Rabi model with a Kerr term: lowest level of a sector

A doublet (σz = ±1, σ₊ = σ₋† = |↑⟩⟨↓|) couples to an untruncated oscillator a. In units of a's quantum,
H = a†a + 1.5σz + 0.2a†²a² + 0.6(a + a†)(σ₊ + σ₋).
Enclose the lowest energy E among the states that H connects to |0,↓⟩ (no quanta).

Bounds are rounded outwards (lower ones down, upper ones up). Gaps, misses and percentage errors come from the printed numbers.

aσ₊ annihilates |0,↓⟩, and a†σ₊ and a†σ₋ alternately generate |0,↓⟩, |1,↑⟩, |2,↓⟩, |3,↑⟩, |4,↓⟩, …. In this chain d(n) = ⟨n|H|n⟩ and β(n) = ⟨n−1|H|n⟩², counting sites from 0.
|2j,↓⟩: d(2j) = 2j − 1.5 + 0.2(2j)(2j−1) = 0.8j² + 1.6j − 1.5, β(2j) = 0.36(2j).
|2j+1,↑⟩: d(2j+1) = (2j+1) + 1.5 + 0.2(2j+1)(2j) = 0.8j² + 2.4j + 2.5, β(2j+1) = 0.36(2j+1).
Thus d = −1.5, 2.5, 0.9, 5.7, 4.9, 10.5, 10.5, 16.9, … and β = 0, 0.36, 0.72, 1.08, 1.44, 1.8, 2.16, 2.52, ….

For any weight q > 0, a link can lower the energy by at most qψ(n)² + (β/q)ψ(n−1)², by a completed square. So H ≥ diag R, with R(n) = d(n) − q(n) − β(n+1)/q(n+1) and q(0) = 0. The weights q(2j) = 2j and q(2j+1) = 2(2j+1) give
R(2j) = 0.8j² + 1.6j − 1.5 − 2j − 0.18 = 0.8j² − 0.4j − 1.68,
R(2j+1) = 0.8j² + 2.4j + 2.5 − 2(2j+1) − 0.36 = 0.8j² − 1.6j + 0.14.
So R = −1.68, 0.14, −1.28, −0.66, 0.72, … and E ≥ R(0) = −1.68.

Now keep sites 0 to 3 exact. Beyond site 3, R(n) ≥ R(5) = 0.14 ≥ x = −1.5952, so there the pivots of H − x, eliminated inwards by p(n) = d(n) − x − β(n+1)/p(n+1), are at least q(n). From q(4) = 4, rounding down:
p(3): 7.2952 − 1.44/4 → 6.9352
p(2): 2.4952 − 1.08/6.9352 → 2.3394
p(1): 4.0952 − 0.72/2.3394 → 3.7874
p(0): 0.0952 − 0.36/3.7874 → 0.0001
All are positive, so E ≥ −1.5952. The state ψ = (100, −16, 6, −1) has Σψ² = 10293 and Σdψ² = −15000 + 640 + 32.4 + 5.7 = −14321.9, and the links subtract 2(1600√0.36 + 96√0.72 + 6√1.08) ≥ 2095.3, so ⟨H⟩ ≤ (−14321.9 − 2095.3)/10293 ≤ −1.5949.

The coupling lowers the level by S = d(0) − E ≈ 0.0950. Each row is a separate certificate, whose pivots keep more digits than the worked ones.
last site kept | lower (pivots) | upper (chain cut there) | gap/S | time
1 | −1.5964 | −1.5880 | 0.088 | 4 ms
2 | −1.59514 | −1.59458 | 0.0059 | 4 ms
3 | −1.595056 | −1.595030 | 2.7e-4 | 4 ms
4 | −1.59504586 | −1.59504541 | 4.7e-6 | 4 ms
5 | −1.595045785 | −1.595045773 | 1.3e-7 | 4 ms

The bound −1.68 misses by 89% of S, of which 54% is ⟨R⟩ − R(0) and 46% the dropped squares. Uncertified, ⟨a†a⟩ ≈ 0.0310 and ⟨σz⟩ ≈ −0.951.

Second-order perturbation theory about site 0 gives −1.5 − 0.36/4 ≈ −1.590000, which is too high by 5.3% of S. Fourth order adds (0.36/4²)(0.36/4 − 0.72/2.4) ≈ −0.004725, and the sum, −1.594725, is too high by 0.34% of S. Without the odd links (rotating-wave approximation) the lowest level is the unpaired |0,↓⟩, at −1.5, which is too high by 100% of S.

With the couplings scaled by λ, new round weights, and the miss and S taken from each row's upper bound:
λ | bound from the least R | E | its miss/S
0.25 | −1.51125 | [−1.50565, −1.50564] | 99%
0.5 | −1.5450 | [−1.5229, −1.5228] | 97%
1.5 | −1.905 | [−1.731, −1.730] | 76%
2 | −2.220 | [−1.957, −1.956] | 58%
3 | −3.120 | [−2.833, −2.832] | 22%